# Onsager's bound, improved by the squares of the random-phase approximation: one N=N bond and one lone pair of cis-difluorodiazene with its N2–N3 bond stretched to 1.55 Å

cis-difluorodiazene (F₂N₂, SMILES F/N=N\F, with its heavy atoms numbered from the left), with its N2–N3 bond stretched from 1.16 to 1.55 Å. We keep 6 electrons in 5 localized RHF/cc-pVDZ orbitals, and freeze the other 26. Filled in the mean field: 1 = p(F4), 2 = σ(N2–N3), 3 = π(N2–N3). Empty: 4 = π*(N2–N3), 5 = σ*(N2–N3).

H = Σ h_pq E_pq + ½ Σ (pq|rs) (E_pq E_rs − δ_qr E_ps), where E_pq = a†_p↑ a_q↑ + a†_p↓ a_q↓. It is defined by these rounded integrals, in units of 10 millihartree, with h_pq = h_qp and (pq|rs) = (qp|rs) = (rs|pq). Any others are zero.
h11 = −271, h22 = −321, h33 = −257, h44 = −241, h55 = −248, h13 = −8, h25 = 11, h34 = 14
(11|11) = 88, (11|22) = 29, (11|33) = 27, (11|44) = 30, (11|55) = 30, (22|22) = 72, (22|33) = 53, (22|44) = 52, (22|55) = 65, (33|33) = 50, (33|44) = 50, (33|55) = 51, (44|44) = 53, (44|55) = 53, (55|55) = 64
(13|13) = 1, (14|14) = 3, (23|23) = 5, (24|24) = 2, (25|25) = 20, (34|34) = 19, (35|35) = 3, (45|45) = 3
(11|13) = 1, (11|14) = 11, (11|25) = −6, (11|34) = −7, (22|14) = −4, (33|14) = −4, (44|14) = −4, (55|14) = −4
(13|25) = −2, (13|34) = −3, (14|25) = −1, (14|34) = −1, (23|45) = 3, (24|35) = 2, (25|34) = 15

Proved bounds are rounded outwards, the gaps between them come from the printed numbers, and a number after “at most” is rounded up. Means, estimates and other approximate numbers below are rounded one at a time, so a list of them can miss its exact total in the last digit, and one that shows as zero may just be small. The bounds and gains that are used to compare choices come from unrounded coefficients, so a proof with rounded ones can differ from them. Choices that are combined are tuned again together, so their gains do not simply add.

The aim is to bound the lowest energy E of 6 electrons from below, by writing H as nonnegative operators plus a one-electron operator. Write E12 for E_pq with p = 1 and q = 2, n1 = E11, T12 = E12 + E21 and |A|² = A†A.

## The repulsion as a sum of squares

Measure the densities from their mean-field values: δn1 = n1 − 2, δn2 = n2 − 2, δn3 = n3 − 2, δn4 = n4 and δn5 = n5. Let X_pq be δn_p for p = q and T_pq for p < q, and W = ½ Σ (pq|rs) X_pq X_rs, summed over p ≤ q and r ≤ s. Then H − W = Σ h_pq E_pq + J − S. Here J is the mean field's Hartree potential less its Hartree energy, and S = ½ Σ (pr|rq) E_pq is the self-interaction:
J = −856 + 288 n1 + 308 n2 + 260 n3 + 264 n4 + 292 n5 + 2 T13 + 6 T14 − 12 T25 − 14 T34
S = 46 n1 + 49.5 n2 + 39 n3 + 40 n4 + 45 n5 + 2 T14

Completing the square in each X in turn (a Cholesky factorization) writes W as a sum of squares of Hermitian operators, whose weights are all positive: δn1 44, δn2 31, δn3 5.3, δn4 1.4, δn5 0.97, T13 0.49, T14 0.093, T23 2.5, T24 1.0, T25 7.7, T34 2.4, T35 0.50, T45 0.60. Dropping W, as Onsager did, leaves
H ≥ −856 − 29 n1 − 62.5 n2 − 36 n3 − 17 n4 − n5 − 6 T13 + 4 T14 − T25
A one-electron operator is least when the lowest eigenvectors of its matrix are filled with two electrons each. Its eigenvalues, rounded down, are −62.52, −39.63, −26.75, −15.63 and −0.99, so E ≥ −856 − 2·62.52 − 2·39.63 − 2·26.75 = −1113.8. Here and below, weights and slacks are shown rounded, but the weights' signs and the bounds on the eigenvalues were checked in exact arithmetic.

## A trial state

H is small enough to diagonalize numerically, so we use the ground state and its energy to choose a short trial state, allowing up to seven configurations and 26 determinants in all. For an upper bound, mix these configurations, where |↑22↓0⟩ means a†_1↑ a†_2↑ a†_2↓ a†_3↑ a†_3↓ a†_4↓ acting on the vacuum, and so on:
φ1 = |22200⟩
φ2 = |22020⟩
φ3 = |2↑↑↓↓⟩ − 2|2↑↓↑↓⟩ + |2↑↓↓↑⟩ + |2↓↑↑↓⟩ − 2|2↓↑↓↑⟩ + |2↓↓↑↑⟩
φ4 = |20202⟩
φ5 = |20022⟩
φ6 = |↑22↓0⟩ − |↓22↑0⟩
φ7 = |↑2↓20⟩ − |↓2↑20⟩
The determinant |22200⟩ has the energy −2·271 − 2·321 − 2·257 + 88 + 72 + 50 + 4·29 + 4·27 + 4·53 − 2·1 − 2·5 = −1064. By the Slater–Condon rules, the lower triangle of ⟨φi|H + 1064|φj⟩ is
φ1: 0
φ2: 19, 45
φ3: 90, 72, 1362
φ4: 20, 0, 72, 138
φ5: 0, 20, 90, 19, 189
φ6: −4, 6, 12, 0, 0, 94
φ7: 2, −12, 6, 0, 0, −14, 132
Take ψ = 100 φ1 − 31 φ2 − 4 φ3 − 12 φ4 + 6 φ5 + 5 φ6 − 3 φ7. Then ⟨ψ|H + 1064|ψ⟩ = −141485 and ⟨ψ|ψ⟩ = 11401, so E ≤ −1064 − 141485/11401 ≤ −1076.40.

## Where the slack is

Dropping W treats every X as if it could stay at zero. But in |22200⟩ a transition density T_ia, from an orbital i to an emptier orbital a, has ⟨T_ia²⟩ = n_i − n_a, so the loss should be near ½ Σ (n_i − n_a)(ia|ia) = 3 + 2 + 20 + 19 + 3 = 47. The bounds are in fact about 37.40 apart, of which ⟨W⟩ in ψ is 27.36, and 10.03 is the one-electron operator's mean in ψ above its minimum. Rounding accounts for the remaining 0.01.

## Squares that nearly vanish on the ground state

The de-excitation E_ia gives zero on the mean-field state, so a square built around it wastes little. With a little T_ia added, w E_ia + c T_ia = (w + c) E_ia + c E_ai has the form of an annihilation operator of the random-phase approximation. For any C = Σ c_pq X_pq and w > 0,
|w E_ia + C|²/w = w E_ai E_ia + ½ (T_ia C + C T_ia) + C²/w + ½ [E_ai − E_ia, C].
The two middle terms come out of W. The commutator is a one-electron operator, by [E_pq, E_rs] = δ_qr E_ps − δ_ps E_rq. The first term has to be paid for by the gap between the two orbitals' levels, which are the coefficients of n_i and n_a in the bound on H above. The operator E_ai E_ia is at most 2, and vanishes if a is empty or i is full, so for any split w = u + v with u, v ≥ 0,
2u (2 − n_i) + 2v n_a − w E_ai E_ia ≥ 0.
Subtracting this from H raises level i by 2u and lowers level a by 2v. For an estimate take C = c T_ia alone. It uses up the term ½ K T_ia² of W, where K = (ia|ia), when c + c²/w = K/2, and its commutator c (n_a − n_i) then gains c for each electron that i has more than a. The levels meet when 2w + 2c reaches their gap Δ, which gives c = KΔ/(2K + 2Δ).

| excitation i → a | K | Δ | c | w | estimated gain |
| --- | --- | --- | --- | --- | --- |
| 1 → 4 | 3 | 12 | 1.2 | 4.8 | 2.4 |
| 2 → 4 | 2 | 45.5 | 0.96 | 21.8 | 1.9 |
| 2 → 5 | 20 | 61.5 | 7.55 | 23.2 | 15.1 |
| 3 → 4 | 19 | 19 | 4.75 | 4.8 | 9.5 |
| 3 → 5 | 3 | 35 | 1.4 | 16.1 | 2.8 |

Excitations that share an orbital have to share its distance from the Fermi level, so begin with the best set that share none, leaving out any that gains under a tenth as much as the largest. That is 2 → 5 and 3 → 4, for an estimated gain of 24.6. Once T_ia² is used up, W can stay positive only if its other terms with T_ia go too. So each further X_pq enters C with about (ia|pq)/(1 + 2c/w), less whatever any other squares already take of that coupling. Since all the levels have to fit around one Fermi level, we take w and its split into u and v from a numerical optimization of every coefficient, and then tune them to suit this rule for C.

For 2 → 5 take u = 16 and v = 5.3:
64 − 32 n2 + 10.6 n5 − 21.3 E52E25 ≥ 0
|21.3 E25 + C25|²/21.3 ≥ 0, with C25 = 7.23 T25 − 3 δn1 − 0.9 T13 − 0.5 T14 + 7.11 T34
½ [E52 − E25, C25] = −7.23 n2 + 7.23 n5

For 3 → 4 take u = 2.7 and v = 0:
10.8 − 5.4 n3 − 2.7 E43E34 ≥ 0
|2.7 E34 + C34|²/2.7 ≥ 0, with C34 = 3.23 T34 − 1.5 δn1 − 0.7 T13 − 0.2 T14 + 0.9 T25
½ [E43 − E34, C34] = −3.23 n3 + 3.23 n4 + 0.1 T13 − 0.35 T14

Subtract all these nonnegative operators from H. An exact Cholesky factorization confirms that what remains of W is still a sum of squares. Its terms in the T_ia² are roughly
1.5 T14² + 1.0 T24² + 0.016 T25² + 0.033 T34² + 1.5 T35²
Dropping it leaves
H ≥ −930.8 − 29 n1 − 23.27 n2 − 27.37 n3 − 20.23 n4 − 18.83 n5 − 6.1 T13 + 4.35 T14 − T25
Its eigenvalues, rounded down, are −35.1, −23.82, −23.49, −18.62 and −17.7, so E ≥ −930.8 − 2·35.1 − 2·23.82 − 2·23.49 = −1095.62.

The lower bound is at most 19.22 below the upper bound. Evaluating each nonnegative part in ψ shows where that slack lies.

| part | slack |
| --- | --- |
| the bound on E52E25 | 0.85 |
| the square for 2 → 5 | 1.23 |
| the bound on E43E34 | 0.50 |
| the square for 3 → 4 | 1.39 |
| what remains of W | 7.49 |
| the one-electron part | 7.75 |
| rounding of the total and of the rows above | 0.01 |

## What to add next

- A square for another excitation takes its exchange integral out of W, but competes for the same gaps.
- The bound on E_ai E_ia is loose when both electrons have moved from i to a. Squares of pair operators can put that slack to use. A plain square leaves a loss of K − 2c = K²/(K + Δ), which is roughly twice the pair's true correlation energy, so they should win back about half of that.
- Any sum q of the δn is an integer, so q(q + 1) ≥ 0 and q(q − 1) ≥ 0. Subtracting a multiple of the first spends some of W to lower those orbitals' levels, and of the second to raise them, which can leave more room for u and v.
- A leftover term in T_ia lets the one-electron part mix i and a without paying any repulsion. Centring the squares on another density adds that density's potential, which can cancel the term.

With every coefficient optimized numerically, the inequalities used so far would give about −1095.20. The table has a selection of candidates. The last column is how much each candidate would add to that, optimized in the same way (computed, not proved).

| candidate | evidence | gain |
| --- | --- | --- |
| a square for 1 → 4 | what remains of W's T14² term is 2.7 in ψ, and level 4 is now 8.8 above level 1 | 5.56 |
| a square for 2 → 4 | what remains of W's T24² term is 1.8 in ψ, and level 4 is now 3.0 above level 2 | 0.76 |
| a square for 3 → 5 | what remains of W's T35² term is 2.7 in ψ, and level 5 is now 8.5 above level 3 | 1.50 |
| pair squares for 2 → 5 | ½ K²/(K + Δ) ≈ 2.45 | 1.62 |
| pair squares for 3 → 4 | ½ K²/(K + Δ) ≈ 4.75 | 0.74 |
| a downward shift of levels 2 and 5 | now at −23.3 and −18.8 | 0.00 |
| an upward shift of levels 3 and 4 | now at −27.4 and −20.2 | 0.68 |
| new centres | T14 has the coefficient 4.4, and level 4 is now 8.8 above level 1 | 5.64 |

Go through the best candidates in order of gain, keeping each that still adds enough to those already kept, up to three now and two more in a second and last round. What counts as enough is set afresh in each round, from its best gain and the distance to the upper bound. Take new centres, a square for 1 → 4 and pair squares for 2 → 5, for a bound of about −1085.84.

After that the others would add: a square for 2 → 4, 0.94; a square for 3 → 5, 1.50; pair squares for 3 → 4, 1.12; a downward shift of levels 2 and 5, 0.00; an upward shift of levels 3 and 4, 0.25.

Take a square for 3 → 5 and pair squares for 3 → 4 as well, for a bound of about −1083.26.

## The improved proof

Start again from Onsager's form of H, with new weights and with operators D in place of the C. The weights are found as before, and the D follow the same rule as the C. With that rule and the rounding, the proof can fall short of the optimized bound.

With the pair operator P_p = a_p↓ a_p↑, the bound on E_ai E_ia still holds after subtracting 2u |P_i†|² + 2v |P_a|². Put in their place 2u |P_i† + t P_a†|² + 2v |P_a + t P_i|², which nearly vanish if −t is near the amplitude for moving the pair from i to a. Since 2 (P_a†P_i + P_i†P_a) = T_ia² − 2 E_ai E_ia + n_a − n_i, 2|P_i|² ≤ n_i and 2|P_a†|² ≤ 2 − n_a, that gives
2u (2 − n_i) + 2v n_a + ½ s (T_ia² + n_a − n_i) + u t² (2 − n_a) + v t² n_i − w E_ai E_ia ≥ 0,
where s = 2 (u + v) t and w = u + v + s. We round u t² and v t² up.

For 2 → 5 take u = 16.8, v = 2.9 and s = 6.1, so that t ≈ 0.15:
68.02 − 36.58 n2 + 8.44 n5 + 3.05 T25² − 25.8 E52E25 ≥ 0
|25.8 E25 + D25|²/25.8 ≥ 0, with D25 = 5.34 T25 − 3.2 δn1 − T13 − 0.56 T14 + 7.95 T34
½ [E52 − E25, D25] = −5.34 n2 + 5.34 n5

For 3 → 4 take u = 2.9, v = 0 and s = 2.2, so that t ≈ 0.38:
12.44 − 6.9 n3 + 0.68 n4 + 1.1 T34² − 5.1 E43E34 ≥ 0
|5.1 E34 + D34|²/5.1 ≥ 0, with D34 = 3.51 T34 − 1.9 δn1 − 0.1 δn2 − 0.1 δn3 − 0.1 δn4 − 0.1 δn5 − T13 − 0.21 T14 + 1.57 T25
½ [E43 − E34, D34] = −3.51 n3 + 3.51 n4 + 0.105 T13 − 0.5 T14

For 1 → 4 take u = 1.6 and v = 0:
6.4 − 3.2 n1 − 1.6 E41E14 ≥ 0
|1.6 E14 + D14|²/1.6 ≥ 0, with D14 = 0.92 T14 + 4.9 δn1 − 1.8 δn2 − 1.8 δn3 − 1.8 δn4 − 1.8 δn5 − 0.1 T13 − 0.03 T25 − 0.07 T34
½ [E41 − E14, D14] = −0.92 n1 + 0.92 n4 + 0.035 T13 + 3.35 T14 − 0.05 T34

For 3 → 5 take u = 0 and v = 2.7:
5.4 n5 − 2.7 E53E35 ≥ 0
|2.7 E35 + D35|²/2.7 ≥ 0, with D35 = 1.07 T35 + 1.1 T24
½ [E53 − E35, D35] = −1.07 n3 + 1.07 n5

To recentre, replace each X by X − x in the D and in what remains of W, and each E_ia in its square by E_ia − x_ia/2. These squares stay nonnegative, and the commutators don't change. The x are tuned numerically along with the weights, and x_ia tends to have the opposite sign to the leftover coefficient of T_ia:
−0.1 for δn1, −0.08 for δn2, −0.26 for δn3, 0.38 for δn4, 0.08 for δn5, 0.32 for T13, 0.06 for T14, 0.06 for T25, −0.04 for T34
The old squares minus the new ones is linear in the X, and joins the one-electron part. It is Σ (pq|rs) x_pq (X_rs − ½ x_rs) + ½ Σ (w − 2s) x_ia (T_ia − ½ x_ia). That comes to
−4.10756 − 3.44 n1 + 2.28 n2 + 2.9 n3 + 3.98 n4 + 3.56 n5 + 0.22 T13 − 1.372 T14 + 0.908 T25 − 0.194 T34

Subtract all these nonnegative operators from H. An exact Cholesky factorization confirms that what remains of W is still a sum of squares. Its terms in the T_ia² are roughly
0.030 T14² + 0.55 T24² + 0.021 T25² + 0.022 T34² + 0.0060 T35²
Dropping it leaves
H ≥ −946.96756 − 28.32 n1 − 18.3 n2 − 21.62 n3 − 18.13 n4 − 17.69 n5 − 5.92 T13 − 0.222 T14 − 0.092 T25 − 0.144 T34
Its eigenvalues, rounded down, are −31.78, −18.32, −18.18, −18.13 and −17.68, so E ≥ −946.96756 − 2·31.78 − 2·18.32 − 2·18.18 = −1083.52756.

The lower bound is at most 7.13 below the upper bound. Evaluating each nonnegative part in ψ shows where that slack lies.

| part | slack |
| --- | --- |
| the bound on E52E25 | 0.24 |
| the square for 2 → 5 | 0.41 |
| the bound on E43E34 | 0.07 |
| the square for 3 → 4 | 0.47 |
| the bound on E41E14 | 0.00 |
| the square for 1 → 4 | 0.95 |
| the bound on E53E35 | 0.24 |
| the square for 3 → 5 | 1.57 |
| what remains of W | 2.55 |
| the one-electron part | 0.61 |
| rounding of the total and of the rows above | 0.02 |

## Result

So, rounding outwards, −1083.53 ≤ E ≤ −1076.40 is proved for this Hamiltonian. The window is 7.13 wide (about 71 millihartree), against the 12.4 by which the upper bound lies below the mean-field determinant. Diagonalizing in floating point gives E ≈ −1076.59, which isn't part of the proof.

# The same method for one N=N bond and one lone pair of cis-difluorodiazene with its N2–N3 bond stretched to 2.20 Å

cis-difluorodiazene (F₂N₂, SMILES F/N=N\F, with its heavy atoms numbered from the left), with its N2–N3 bond stretched from 1.16 to 2.20 Å. We keep 6 electrons in 5 localized RHF/cc-pVDZ orbitals, and freeze the other 26. Filled in the mean field: 1 = p(F4), 2 = σ(N2–N3), 3 = π(N2–N3). Empty: 4 = π*(N2–N3), 5 = σ*(N2–N3). The exchange integrals (pq|pq) listed below are rounded up, to keep the repulsion positive.

H = Σ h_pq E_pq + ½ Σ (pq|rs) (E_pq E_rs − δ_qr E_ps), where E_pq = a†_p↑ a_q↑ + a†_p↓ a_q↓. It is defined by these rounded integrals, in millihartree, with h_pq = h_qp and (pq|rs) = (qp|rs) = (rs|pq). Any others are zero.
h11 = −2607, h22 = −2365, h33 = −2200, h44 = −2170, h55 = −2226, h13 = −92, h14 = −30, h25 = 154, h34 = 169
(11|11) = 864, (11|22) = 262, (11|33) = 257, (11|44) = 286, (11|55) = 283, (22|22) = 499, (22|33) = 428, (22|44) = 432, (22|55) = 494, (33|33) = 444, (33|44) = 452, (33|55) = 436, (44|44) = 467, (44|55) = 448, (55|55) = 510
(12|12) = 1, (13|13) = 10, (14|14) = 36, (15|15) = 3, (23|23) = 22, (24|24) = 16, (25|25) = 210, (34|34) = 218, (35|35) = 19, (45|45) = 21
(11|13) = 10, (11|14) = 127, (11|25) = −77, (11|34) = −84, (22|14) = −33, (33|14) = −38, (44|14) = −34, (55|14) = −31
(12|24) = −3, (12|35) = −3, (13|14) = 1, (13|25) = −35, (13|34) = −42, (14|25) = −15, (14|34) = −16, (15|23) = −3, (15|45) = −3, (23|45) = 20, (24|35) = 17, (25|34) = 179

The aim is to bound the lowest energy E of 6 electrons from below, by writing H as nonnegative operators plus a one-electron operator.

## The repulsion as a sum of squares

Measure the densities from their mean-field values: δn1 = n1 − 2, δn2 = n2 − 2, δn3 = n3 − 2, δn4 = n4 and δn5 = n5. Then H − W = Σ h_pq E_pq + J − S.
J = −7402 + 2766 n1 + 2378 n2 + 2258 n3 + 2340 n4 + 2426 n5 + 20 T13 + 112 T14 − 154 T25 − 168 T34
S = 457 n1 + 374 n2 + 356.5 n3 + 379 n4 + 381.5 n5 − 3 T13 + 22.5 T14 + 0.5 T34

Completing the square in each X in turn (a Cholesky factorization) writes W as a sum of squares of Hermitian operators, whose weights are all positive: δn1 432, δn2 210, δn3 38, δn4 2.9, δn5 5.4, T12 0.50, T13 4.9, T14 0.78, T15 1.5, T23 9.5, T24 3.5, T25 40, T34 13, T35 0.43, T45 1.4. Dropping W, as Onsager did, leaves
H ≥ −7402 − 298 n1 − 361 n2 − 298.5 n3 − 209 n4 − 181.5 n5 − 69 T13 + 59.5 T14 + 0.5 T34
Its eigenvalues, rounded down, are −378.7, −361, −256.7, −181.5 and −170.3, so E ≥ −7402 − 2·378.7 − 2·361 − 2·256.7 = −9394.8.

## A trial state

H is small enough to diagonalize numerically, so we use the ground state and its energy to choose a short trial state, allowing up to seven configurations and 26 determinants in all. For an upper bound, mix these configurations, where |↑2↓20⟩ means a†_1↑ a†_2↑ a†_2↓ a†_3↓ a†_4↑ a†_4↓ acting on the vacuum, and so on:
φ1 = |22200⟩
φ2 = |22020⟩
φ3 = |20202⟩
φ4 = |20022⟩
φ5 = |2↑↓↑↓⟩ − |2↑↓↓↑⟩ − |2↓↑↑↓⟩ + |2↓↑↓↑⟩
φ6 = |↑2↓20⟩ − |↓2↑20⟩
φ7 = |↑0↓22⟩ − |↓0↑22⟩
The determinant |22200⟩ has the energy −2·2607 − 2·2365 − 2·2200 + 864 + 499 + 444 + 4·262 + 4·257 + 4·428 − 2·1 − 2·10 − 2·22 = −8815. By the Slater–Condon rules, the lower triangle of ⟨φi|H + 8815|φj⟩ is
φ1: 0
φ2: 218, 175
φ3: 210, 0, 407
φ4: 0, 210, 218, 598
φ5: −392, −278, −278, −392, 526
φ6: 32, −132, 0, 0, −30, 892
φ7: 0, 0, 32, −132, −30, 420, 1696
Take ψ = 50 φ1 − 28 φ2 − 17 φ3 + 15 φ4 + 8 φ5 − 4 φ6 + 2 φ7. Then ⟨ψ|H + 8815|ψ⟩ = −1076631 and ⟨ψ|ψ⟩ = 4094, so E ≤ −8815 − 1076631/4094 ≤ −9077.9.

## Where the slack is

Dropping W treats every X as if it could stay at zero. But in |22200⟩ a transition density T_ia, from an orbital i to an emptier orbital a, has ⟨T_ia²⟩ = n_i − n_a, so the loss should be near ½ Σ (n_i − n_a)(ia|ia) = 36 + 3 + 16 + 210 + 218 + 19 = 502. The bounds are in fact about 316.9 apart, of which ⟨W⟩ in ψ is 140.1, and 176.7 is the one-electron operator's mean in ψ above its minimum. Rounding accounts for the remaining 0.1.

## Squares that nearly vanish on the ground state

| excitation i → a | K | Δ | c | w | estimated gain |
| --- | --- | --- | --- | --- | --- |
| 1 → 4 | 36 | 89 | 13 | 32 | 26 |
| 1 → 5 | 3 | 116.5 | 1.5 | 57 | 3 |
| 2 → 4 | 16 | 152 | 7 | 69 | 14 |
| 2 → 5 | 210 | 179.5 | 48.4 | 41 | 97 |
| 3 → 4 | 218 | 89.5 | 31.7 | 13 | 63 |
| 3 → 5 | 19 | 117 | 8.2 | 50 | 16 |

Excitations that share an orbital have to share its distance from the Fermi level, so begin with the best set that share none, leaving out any that gains under a tenth as much as the largest. That is 2 → 5 and 3 → 4, for an estimated gain of 160. Once T_ia² is used up, W can stay positive only if its other terms with T_ia go too. So each further X_pq enters C with about (ia|pq)/(1 + 2c/w), less whatever any other squares already take of that coupling.

For 2 → 5 take u = 36 and v = 6:
144 − 72 n2 + 12 n5 − 42 E52E25 ≥ 0
|42 E25 + C25|²/42 ≥ 0, with C25 = 47.3 T25 − 21 δn1 − 9 T13 − 4 T14 + 45.9 T34
½ [E52 − E25, C25] = −47.3 n2 + 47.3 n5

For 3 → 4 take u = 3 and v = 0:
12 − 6 n3 − 3 E43E34 ≥ 0
|3 E34 + C34|²/3 ≥ 0, with C34 = 11.4 T34 − 4 δn1 − 2 T13 − T14 + 3.3 T25
½ [E43 − E34, C34] = −11.4 n3 + 11.4 n4 + 0.5 T13 − T14

Subtract all these nonnegative operators from H. An exact Cholesky factorization confirms that what remains of W is still a sum of squares. Its terms in the T_ia² are roughly
17 T14² + 1.5 T15² + 8.0 T24² + 0.80 T25² + 4.1 T34² + 9.5 T35²
Dropping it leaves
H ≥ −7558 − 298 n1 − 241.7 n2 − 281.1 n3 − 220.4 n4 − 240.8 n5 − 69.5 T13 + 60.5 T14 + 0.5 T34
Its eigenvalues, rounded down, are −374.1, −251.2, −241.7, −240.8 and −174.3, so E ≥ −7558 − 2·374.1 − 2·251.2 − 2·241.7 = −9292.

The lower bound is at most 214.1 below the upper bound.

| part | slack |
| --- | --- |
| the bound on E52E25 | 14.6 |
| the square for 2 → 5 | 8.2 |
| the bound on E43E34 | 1.8 |
| the square for 3 → 4 | 6.5 |
| what remains of W | 64.8 |
| the one-electron part | 118.1 |
| rounding of the total and of the rows above | 0.1 |

## What to add next

With every coefficient optimized numerically, the inequalities used so far would give about −9288.8. The table has a selection of candidates. The last column is how much each candidate would add to that, optimized in the same way (computed, not proved).

| candidate | evidence | gain |
| --- | --- | --- |
| a square for 1 → 4 | what remains of W's T14² term is 25 in ψ, and level 4 is now 78 above level 1 | 40.9 |
| a square for 1 → 5 | what remains of W's T15² term is 3 in ψ, and level 5 is now 57 above level 1 | 3.2 |
| a square for 2 → 4 | what remains of W's T24² term is 11 in ψ, and level 4 is now 21 above level 2 | 1.2 |
| a square for 3 → 5 | what remains of W's T35² term is 13 in ψ, and level 5 is now 40 above level 3 | 4.2 |
| pair squares for 2 → 5 | ½ K²/(K + Δ) ≈ 56.6 | 15.9 |
| pair squares for 3 → 4 | ½ K²/(K + Δ) ≈ 77.3 | 3.0 |
| a downward shift of levels 2 and 5 | now at −242 and −241 | 0.0 |
| an upward shift of levels 2 and 5 | now at −242 and −241 | 0.0 |
| new centres | T14 has the coefficient 61, and level 4 is now 78 above level 1 | 89.3 |

Take new centres and a square for 1 → 4, for a bound of about −9175.9.

After that the others would add: a square for 1 → 5, 1.3; a square for 2 → 4, 2.3; a square for 3 → 5, 3.0; pair squares for 2 → 5, 15.5; pair squares for 3 → 4, 3.9; a downward shift of levels 2 and 5, 0.0; an upward shift of levels 2 and 5, 0.0.

Take pair squares for 2 → 5 as well, for a bound of about −9160.4.

## The improved proof

Start again from Onsager's form of H, with new weights and with operators D in place of the C.

For 2 → 5 take u = 34, v = 0 and s = 30, so that t ≈ 0.44:
149.4 − 83 n2 + 8.3 n5 + 15 T25² − 64 E52E25 ≥ 0
|64 E25 + D25|²/64 ≥ 0, with D25 = 48 T25 − 24 δn1 − δn2 − δn3 − δn4 − δn5 − 11 T13 − 4.4 T14 + 56.8 T34
½ [E52 − E25, D25] = −48 n2 + 48 n5

For 3 → 4 take u = 7 and v = 0:
28 − 14 n3 − 7 E43E34 ≥ 0
|7 E34 + D34|²/7 ≥ 0, with D34 = 16.8 T34 − 5 δn1 − 4 T13 − 0.7 T14 + 6.2 T25
½ [E43 − E34, D34] = −16.8 n3 + 16.8 n4 + 0.35 T13 − 2 T14

For 1 → 4 take u = 16 and v = 0:
64 − 32 n1 − 16 E41E14 ≥ 0
|16 E14 + D14|²/16 ≥ 0, with D14 = 10.1 T14 + 53 δn1 − 14 δn2 − 16 δn3 − 15 δn4 − 13 δn5 − T13 − 1.1 T25 − 1.7 T34
½ [E41 − E14, D14] = −10.1 n1 + 10.1 n4 + 0.85 T13 + 34 T14 − 0.5 T34

To recentre, replace each X by X − x in the D and in what remains of W, and each E_ia in its square by E_ia − x_ia/2. The x are tuned numerically along with the weights, and x_ia tends to have the opposite sign to the leftover coefficient of T_ia:
−0.16 for δn1, −0.32 for δn2, −0.44 for δn3, 0.52 for δn4, 0.38 for δn5, 0.48 for T13, −0.08 for T14, −0.02 for T25, 0.04 for T34
The old squares minus the new ones is linear in the X, and joins the one-electron part. It is Σ (pq|rs) x_pq (X_rs − ½ x_rs) + ½ Σ (w − 2s) x_ia (T_ia − ½ x_ia). That comes to
48.5808 − 86.08 n1 + 25.08 n2 + 30.32 n3 + 32.92 n4 + 34.04 n5 + 2.14 T13 − 25.88 T14 − 0.36 T25 − 0.16 T34

Subtract all these nonnegative operators from H. An exact Cholesky factorization confirms that what remains of W is still a sum of squares. Its terms in the T_ia² are roughly
1.2 T14² + 1.5 T15² + 8.0 T24² + 0.43 T25² + 1.3 T34² + 9.5 T35²
Dropping it leaves
H ≥ −7594.8192 − 341.98 n1 − 204.92 n2 − 237.38 n3 − 202.98 n4 − 203.76 n5 − 68.06 T13 + 1.62 T14 − 0.36 T25 + 0.84 T34
Its eigenvalues, rounded down, are −375.6, −205.1, −203.9, −203.7 and −203, so E ≥ −7594.8192 − 2·375.6 − 2·205.1 − 2·203.9 = −9164.0192.

The lower bound is at most 86.2 below the upper bound.

| part | slack |
| --- | --- |
| the bound on E52E25 | 4.3 |
| the square for 2 → 5 | 3.5 |
| the bound on E43E34 | 4.2 |
| the square for 3 → 4 | 5.6 |
| the bound on E41E14 | 0.2 |
| the square for 1 → 4 | 21.2 |
| what remains of W | 34.8 |
| the one-electron part | 12.4 |

## Result

So, rounding outwards, −9164.1 ≤ E ≤ −9077.9 is proved for this Hamiltonian. The window is 86.2 millihartree wide, against the 262.9 by which the upper bound lies below the mean-field determinant. Diagonalizing in floating point gives E ≈ −9082.7, which isn't part of the proof.